A dodecomino in the magnetic field B = 1.5

· ■ ■ · ·
· ■ ■ ■ ■
■ ■ ■ ■ ·
· ■ ■ · ·

These unit squares have the origin at the picture's lower left corner. Bound the lowest eigenvalue λ₁ of the continuum (−i∇ − A)², with curl A = B and hard walls.

Bounds, including that on |A|, are rounded outwards (lower ones down, upper ones up). Percentages come from the printed bounds.

The flux is 1.5×12/2π = 2.86 quanta. Take A = B(−0.6y + 1.2, 0.4x − 0.9).

hull corner | A/B | squared
(3, 0) | (1.2, 0.3) | 1.53
(5, 2) | (0, 1.1) | 1.21
(5, 3) | (−0.6, 1.1) | 1.57
(3, 4) | (−1.2, 0.3) | 1.53
(1, 4) | (−1.2, −0.5) | 1.69
(0, 2) | (0, −0.9) | 0.81
(0, 1) | (0.6, −0.9) | 1.17
(1, 0) | (1.2, −0.5) | 1.69

So |A| ≤ 1.3B, and by the triangle inequality no √λₙ moves faster than 1.3 per unit of B. If the bound so carried for level n exceeds Ritz value n − 1, Lehmann–Goerisch restores tight lower bounds below n. Each step thus spends at least one level. At B = 0, where Lehmann–Goerisch starts the chain from Liu's bound on a higher level, 2.1782 ≤ λ₁ ≤ 2.1785. Each row carries one bound to the next field, checks it against the Ritz value below it, and encloses λ₁ there.

at the old B | new B | carried bound | Ritz | λ₁
λ₁₉ ≥ 26.65 | 0.07 | (√26.65 − 0.091)² ≥ 25.71 | λ₁₈ ≤ 25.41 | 2.178 to 2.180
λ₁₈ ≥ 25.25 | 0.11 | (√25.25 − 0.052)² ≥ 24.73 | λ₁₇ ≤ 24.44 | 2.179 to 2.181
λ₁₇ ≥ 24.27 | 0.21 | (√24.27 − 0.13)² ≥ 23.00 | λ₁₆ ≤ 22.74 | 2.184 to 2.185
λ₁₅ ≥ 22.31 | 0.4 | (√22.31 − 0.247)² ≥ 20.03 | λ₁₄ ≤ 19.92 | 2.201 to 2.202
λ₁₄ ≥ 19.88 | 0.45 | (√19.88 − 0.065)² ≥ 19.30 | λ₁₃ ≤ 19.20 | 2.207 to 2.208
λ₁₃ ≥ 19.02 | 0.58 | (√19.02 − 0.169)² ≥ 17.57 | λ₁₂ ≤ 17.51 | 2.226 to 2.227
λ₁₂ ≥ 17.38 | 0.69 | (√17.38 − 0.143)² ≥ 16.20 | λ₁₁ ≤ 16.04 | 2.246 to 2.247
λ₁₁ ≥ 15.99 | 0.77 | (√15.99 − 0.104)² ≥ 15.16 | λ₁₀ ≤ 15.06 | 2.263 to 2.264
λ₁₀ ≥ 15.00 | 0.82 | (√15.00 − 0.065)² ≥ 14.50 | λ₉ ≤ 14.36 | 2.274 to 2.275
λ₉ ≥ 14.27 | 0.96 | (√14.27 − 0.182)² ≥ 12.92 | λ₈ ≤ 12.87 | 2.309 to 2.311
λ₈ ≥ 12.76 | 1.08 | (√12.76 − 0.156)² ≥ 11.66 | λ₇ ≤ 11.49 | 2.344 to 2.345
λ₇ ≥ 11.41 | 1.14 | (√11.41 − 0.078)² ≥ 10.88 | λ₆ ≤ 10.76 | 2.363 to 2.364
λ₆ ≥ 10.69 | 1.33 | (√10.69 − 0.247)² ≥ 9.135 | λ₅ ≤ 8.981 | 2.428 to 2.430
λ₅ ≥ 8.918 | 1.48 | (√8.918 − 0.195)² ≥ 7.791 | λ₄ ≤ 7.653 | 2.487 to 2.488
λ₄ ≥ 7.613 | 1.5 | (√7.613 − 0.026)² ≥ 7.470 | λ₃ ≤ 5.829 | 2.49569 to 2.49610

After 15 steps with 2006 quintic functions (5.3 s), 2.49569 ≤ λ₁ ≤ 2.49610, a width of 0.13% of the magnetic shift, which is about 2.49610 − 2.1782 = 0.3179. Also 4.191 ≤ λ₂ ≤ 4.193 and 5.826 ≤ λ₃ ≤ 5.829. The Landau bound λ₁ ≥ B reaches 60% of λ₁, and the diamagnetic bound, which is the field-free 2.1782, reaches 87%. Uncertified, the field-free state has the position covariance C ≈ [0.284, 0.023; 0.023, 0.387], so its shift B² det C/tr C ≈ 0.367 in the best linear gauge is 1.15 times the true one.